Ising model on the body-centred tetragonal lattice, with J₁, J₂, J₃, Y and h

The infinite body-centred tetragonal lattice consists of the integer points (x, y, z) with all three coordinates even or all odd, with metric R² = x² + y² + 3z². Each site has a spin σ = ±1, and H = Σ J σᵢσⱼ + Σ Y σᵢσⱼσₖσₗ − Σ h σᵢ, counting each pair once, with couplings labelled by symmetry class. Y acts on every image of the tetrahedron (0,0,0), (2,0,0), (1,−1,1), (1,1,1) (2 per site).

class | R² | example | pairs per site
1 | 4 | (0,0,0) to (2,0,0) | 2
2 | 5 | (0,0,0) to (1,1,1) | 4
3 | 8 | (0,0,0) to (2,2,0) | 2

Bound the ground-state energy per site, E₀, for (J₁, J₂, J₃, Y, h) = (8, −6, 5, 2, 13), (10, 2, 6, −4, 1) and (3, 3, 2, −1, 5).

With spatial averages M = ⟨σ⟩, C = ⟨σᵢσⱼ⟩ and U = ⟨σᵢσⱼσₖσₗ⟩, the energy per site is E = 2J₁C₁ + 4J₂C₂ + 2J₃C₃ + 2YU − hM. An inequality that holds in every state of a small cluster can be averaged over all the cluster's symmetry images. That makes it a linear constraint on these moments in any configuration, periodic or not. Below, a, b, c, … are the values on a cluster's sites, in order, and brackets give the classes of their pairs. Each step adds a constraint that the last optimum violates, and minimizes E again. The steps were picked from a wider search, with the final certificate known.

For (8, −6, 5, 2, 13), E = −13M + 16C₁ − 24C₂ + 10C₃ + 4U. Term by term, E ≥ −67 at the moments (M, C₁, C₂, C₃, U) = (1, −1, 1, −1, −1).
On the pair a (0,0,0), b (2,2,0) [in class 3], L₁ = ⟨(1−a)(1−b)⟩ = 1 − 2M + C₃ ≥ 0. It was −2 at the last optimum; now linear programming gives E ≥ −54 at (0, −1, 1, −1, −1).
On the triangle a (0,0,0), b (2,0,0), c (1,1,1) [ab in class 1; ac, bc in 2], ⟨(a+b−c)²⟩ = 3 + 2C₁ − 4C₂ ≥ 1, as the sum is odd, so L₂ = 1 + C₁ − 2C₂ ≥ 0. It was −2; now E ≥ −30 at (0, −1, 0, −1, −1).
On (0,0,0), (2,0,0), (0,2,0) [ab, ac in 1; bc in 3], (a+b+c)² ≥ 1 gives L₃ = 1 + 2C₁ + C₃ ≥ 0. It was −2; now E ≥ −26 at (0, 0, 1/2, −1, −1).
On (0,0,0), (2,2,0), (1,1,1) [ac, bc in 2; ab in 3], (a+b−c)² ≥ 1 gives L₄ = 1 − 2C₂ + C₃ ≥ 0. It was −1; now E ≥ −25 at (1/3, −1/3, 1/3, −1/3, −1).
On the tetrahedron a (0,0,0), b (2,0,0), c (0,2,0), d (1,1,1) [ab, ac in 1; ad, bd, cd in 2; bc in 3], ⟨(a+b+c−d−1)²⟩ = 5 − 4M + 4C₁ − 6C₂ + 2C₃ ≥ 1, so L₅ = 2 − 2M + 2C₁ − 3C₂ + C₃ ≥ 0. It was −2/3; now E ≥ −62/3 at (0, −1/3, 1/3, −1/3, −1).
On the tetrahedron a (0,0,0), b (2,0,0), c (1,−1,1), d (1,1,1) [ab, cd in 1; ac, ad, bc, bd in 2; abcd in U], ⟨(1−a)(1−b)(1+c)(1+d) + (1+a)(1+b)(1−c)(1−d)⟩ = 2 + 4C₁ − 8C₂ + 2U, so L₆ = 1 + 2C₁ − 4C₂ + U ≥ 0. It was −2; now E ≥ −79/5 at (1/5, −1/5, 1/5, −3/5, 1/5).
On the square a (0,0,0), b (2,0,0), c (0,2,0), d (2,2,0) [ab, ac, bd, cd in 1; ad, bc in 3], ⟨(a+b+c+d−1)²⟩ = 5 − 8M + 8C₁ + 4C₃ ≥ 1, so L₇ = 1 − 2M + 2C₁ + C₃ ≥ 0. It was −2/5; now E ≥ −43/3 at (1/3, 0, 1/3, −1/3, 1/3).
The certificate is E + 43/3 = (5/2)L₁ + (7/2)L₄ + (1/3)L₅ + 4L₆ + (11/3)L₇, in which no term is negative. From above, a search of periodic cells suggests σ = −1 only where 5x − y ≡ 0, 2, 6, 20 mod 24 (12-site cell). Per cell 12 of 24, 16 of 48 and 16 of 24 pairs are antiparallel, which matches the optimum, so E₀ = −43/3.
Relative to the ordering energy (a uniformly random configuration’s energy minus this one’s), 43/3, the gap went 367%, 277%, 109%, 81%, 74%, 44%, 10%, 0, and dropping one constraint reopens it to 23% (L₁), 16% (L₄), 1.2% (L₅), 44% (L₆) or 10% (L₇). For general couplings the multipliers are (4Y + h − 2J₁)/2 on L₁, (4J₃ − h)/2 on L₄, (h − 4J₂ − 4J₃ − 8Y)/3 on L₅, 2Y on L₆ and (3J₁ + 4J₂ + 4J₃ + 2Y − h)/3 on L₇. Varying h alone, the proof holds for 12 ≤ h ≤ 20. Below 12 the structure is beaten by σ = −1 only where x − z ≡ 0 mod 4 (2-site cell), with moments (0, 0, 0, −1, −1).

For (10, 2, 6, −4, 1), E = −M + 20C₁ + 8C₂ + 12C₃ − 8U. With L₁ to L₇, E ≥ −28 at (0, 0, −1, −1, 1).
On the sites of L₂, (a+b+c)² ≥ 1 gives L₈ = 1 + C₁ + 2C₂ ≥ 0. It was −1; now E ≥ −24 at (0, 0, −1/2, −1, 1).
On the sites of L₄, (a+b+c)² ≥ 1 gives L₉ = 1 + 2C₂ + C₃ ≥ 0. It was −1; now E ≥ −64/3 at (0, −1/3, −1/3, −1/3, 1).
On a (0,0,0), b (2,0,0), c (0,2,0), d (2,2,0), e (1,1,1) [ab, ac, bd, cd in 1; ae, be, ce, de in 2; ad, bc in 3], ⟨(a+b+c+d+e)²⟩ = 5 + 8C₁ + 8C₂ + 4C₃ ≥ 1, so L₁₀ = 1 + 2C₁ + 2C₂ + C₃ ≥ 0. It was −2/3; now E ≥ −20 at (0, 0, 0, −1, 1).
The certificate is E + 20 = (11/2)L₃ + (1/2)L₇ + 4L₁₀ + 2(1 + C₃) + 8(1 − U). Take σ = −1 only at (0,0,0), (2,0,0), (3,1,1), (1,1,3), with periods (4,0,0), (0,4,0), (2,2,2) (8-site cell). Per cell 8 of 16, 16 of 32 and 16 of 16 pairs are antiparallel, which matches the optimum, so E₀ = −20.
Relative to the ordering energy, 20, the gap went 40%, 20%, 6.7%, 0, and dropping one constraint reopens it to 8.8% (L₃) or 6.7% (L₁₀). Dropping just L₇ costs nothing. For general couplings the multipliers are (2J₁ − 4J₂ − h)/2 on L₃, h/2 on L₇, 2J₂ on L₁₀, 2J₃ − J₁ on (1 + C₃) and −2Y on (1 − U). Varying h alone, the proof holds for 0 ≤ h ≤ 12.

For (3, 3, 2, −1, 5), E = −5M + 6C₁ + 12C₂ + 4C₃ − 2U. With L₁ to L₁₀, E ≥ −21/2 at (1/2, 0, −1/2, 0, 1).
On (0,0,0), (1,1,1) [in class 2], L₁₁ = ⟨(1−a)(1−b)⟩ = 1 − 2M + C₂ ≥ 0. It was −1/2; now E ≥ −37/4 at (1/4, 0, −1/2, 0, 1).
On the tetrahedron a (0,0,0), b (2,0,0), c (1,−1,1), d (1,1,1) [ab, cd in 1; ac, ad, bc, bd in 2], ⟨(a+b+c+d−1)²⟩ = 5 − 8M + 4C₁ + 8C₂ ≥ 1, so L₁₂ = 1 − 2M + C₁ + 2C₂ ≥ 0. It was −1/2; now E ≥ −33/4 at (1/4, 0, −1/4, −1/2, 1).
On the tetrahedron a (0,0,0), b (2,0,0), c (1,−1,1), d (1,1,1), add these lines, whose means follow the arrows:
  −2(a + b + c + d) → −8M
  ab + cd → 2C₁
  ac + ad + bc + bd → 4C₂
  −abcd → −U
Over 2⁴ states the least sum is −3, so L₁₃ = 3 − 8M + 2C₁ + 4C₂ − U ≥ 0. It was −1; now E ≥ −8 at (0, 0, −1/2, 0, 1).
The certificate is E + 8 = (3/4)L₈ + 2L₉ + 2L₁₀ + (5/8)L₁₃ + (11/8)(1 − U). Take σ = −1 only where 3x − y ≡ 0, 2 mod 8 (4-site cell). Per cell 4 of 8, 12 of 16 and 4 of 8 pairs are antiparallel, which matches the optimum, so E₀ = −8.
Relative to the ordering energy, 8, the gap went 31%, 16%, 3.1%, 0, and dropping one constraint reopens it to 50% (L₉), 17% (L₁₀) or 3.1% (L₁₃). Dropping just L₈ costs nothing. The simpler choice of σ = −1 only where y ≡ 0 mod 3 (3-site cell) has moments (1/3, 1/3, −1/3, −1/3, −1/3), so the certificate's nonzero terms are L₈ = 2/3, L₁₀ = 2/3 and 1 − U = 4/3, and it lies (3/4)·(2/3) + 2·(2/3) + (11/8)·(4/3) = 11/3 above the lower bound.

The searches whose results were kept took 0.9 s.